Local-energy lower bounds in the S sector of charges −3, −1, +4 with masses 4, 1, 6

Particles 1, 2 and 3 have charges −3, −1, +4 and masses 4, 1, 6, and move in continuous space. With ħ = 1,
H = p₁²/8 + p₂²/2 + p₃²/12 − 12/r₁ − 4/r₂ + 3/r₁₂,
where r₁ and r₂ are measured from particle 3 and p₃ = −p₁ − p₂.
The S sector has L = 0 and even parity. Its continuum starts at E∞ = −172.8, the 1s energy of the pair (1, 3), whose reduced mass is 2.4. Bound the bottom E₁ of its spectrum from below without knowing any higher level, with gaps relative to the binding energy B = E∞ − E₁.

Bounds and the final range are rounded outwards (lower ends down, upper ends up). Gaps come from the printed numbers.

Barta's inequality. Take φ = exp(−S), which needn't be normalizable. Writing ψ = φf gives ⟨H⟩ = ∫ |φ|² Σᵢ|∇ᵢf|²/(2mᵢ) + ⟨Hφ/φ⟩, so E₁ is at least the infimum of the local energy Hφ/φ = V + Σᵢ(ΔᵢS − |∇ᵢS|²)/(2mᵢ). The poles of the potential V cancel if S's slope in each distance is exactly that pair's reduced mass times its attraction, here 2.4 × 12, (6/7) × 4 and −0.8 × 3. That gives S₀ = 28.8r₁ + (24/7)r₂ − 2.4r₁₂ and, with θᵢ the angle at particle i,
Hφ/φ = −6414/35 + 17.28 cos θ₁ + (288/35) cos θ₂ − (576/35) cos θ₃.
This is least on a straight line, since a stationary triangle would need all three cosines' coefficients to share a strict sign. With particle 1, 2 or 3 in the middle it is −36534/175, −33366/175 or −24726/175, so E₁ ≥ −36534/175. Dropping the repulsion and p₃² gives −296, which is worse. From above, 111 Hylleraas terms give E₁ ≤ −173.2575, which sets the scale B ≈ 0.4575.

Cubic corrections. Take S = S₀ + P/(ℓ² + r₁² + r₂²) with ℓ = 0.1, where the cubic P leaves those slopes unchanged wherever two particles meet. Hφ/φ is concave in P, so the best P solves a convex problem. Its terms were dropped one at a time, always the one least missed on a sample of triangles. The table admits them in the reverse order, and gives the best bound so far:
term added | E₁ ≥ | gap/B
r₂(r₁² − r₁₂²) | −36534/175 | 78
r₁₂² | −199.8 | 58
r₁³ | −182.37 | 20
[r₁r₂(r₁ + r₂ − r₁₂) + r₁₂(r₁² + r₂²)/2] | −178.92 | 12
r₁(r₂² − r₁₂²) | −178.63 | 12
r₂³ | −178.07 | 11
r₁₂³ | −175.45 | 4.8
r₂² | −174.83 | 3.4
r₁² | −174.17 | 2.0
r₁₂(r₁² − r₂²) | −174.17 | 2.0
With all the terms, ℓ = 0.04 gives −174.55, ℓ = 0.3 gives −177.25 and ℓ = 0.8 gives −184.8.

Certificates. Clearing denominators turns Hφ/φ − E into a polynomial of degree 11, and its Bernstein coefficients are checked to be nonnegative on boxes of size and shape that cover all triangles, however large. With P's coefficients rounded, which can cost a little,
P = 0.138r₁₂² − 2.82r₁³ − 1.44r₂(r₁² − r₁₂²) proves E₁ ≥ −182.45;
P = 0.04881r₂² + 0.0611r₁₂² − 3.953r₁³ − 1.81r₂³ − 0.928r₁₂³ − 1.013r₁(r₂² − r₁₂²) − 2.394r₂(r₁² − r₁₂²) + 2.258[r₁r₂(r₁ + r₂ − r₁₂) + r₁₂(r₁² + r₂²)/2] proves E₁ ≥ −174.84. On a few triangles, the local energy of S₀ compares as follows with that for the last P, whose three parts use the unrounded slopes:
r₁, r₂, r₁₂ | Hφ/φ for S₀ | S's three slopes | V | terms linear in S | quadratic term | Hφ/φ
0.03, 0.06, 0.03 | −208.8 | 28.3, 3.06, −1.53 | −366.667 | 389.815 | −193.797 | −170.649
0.03, 0.06, 0.09 | −141.3 | 28.2, 3.90, −0.966 | −433.33 | 444.87 | −145.83 | −134.29
0.03, 0.15, 0.12 | −208.8 | 28.6, 1.86, 0.124 | −401.6667 | 411.9332 | −180.7790 | −170.5125
0.03, 0.15, 0.18 | −141.3 | 28.4, 2.22, 0.243 | −410.0 | 401.6 | −162.5 | −170.9
0.06, 0.03, 0.03 | −190.7 | 26.5, 3.76, −1.70 | −233.3 | 259.1 | −167.6 | −141.8
0.09, 0.12, 0.15 | −166.3 | 26.2, 3.45, −0.239 | −146.7 | 137.4 | −148.0 | −157.3
0.15, 0.06, 0.12 | −180.5 | 24.5, 4.64, −0.886 | −121.667 | 150.993 | −146.560 | −117.234
0.18, 0.24, 0.3 | −166.3 | 25.5, 3.34, 0.0430 | −73.33 | 64.95 | −141.98 | −150.36

What holds the cubic bound down at ℓ = 0.1. The dual optimum (uncertified) is a distribution over the triangles where Hφ/φ is least. Each row merges nearby triangles and shows the heaviest:
weight | r₁, r₂, r₁₂
74% | infinitely large, as ≈ 0 : 1.00 : 1.00 (flat)
19% | 0.052, 0.213, 0.231
4% | 0.027, 0.121, 0.094 (flat)
2% | infinitely large, as 1.00 : 1.00 : ≈ 0 (flat)
1% | 0.0504, 0.0594, 0.0090 (flat)
< 1% | all others

Higher degrees. Take S = S₀ + P/(ℓ² + r₁² + r₂²)ⁿ, with P of degree 2n + 1 and ℓ from a coarse scan:
n | coefficients | ℓ | E₁ ≥ | gap/B | seconds
1 | 10 | 0.1 | −174.17 | 2.0 | 1
2 | 40 | 0.1 | −173.2997 | 0.092 | 10
3 | 98 | 0.2 | −173.2691 | 0.025 | 60
So −173.2691 ≤ E₁ ≤ −173.2575. The binding energy lies between 0.4575 and 0.4691.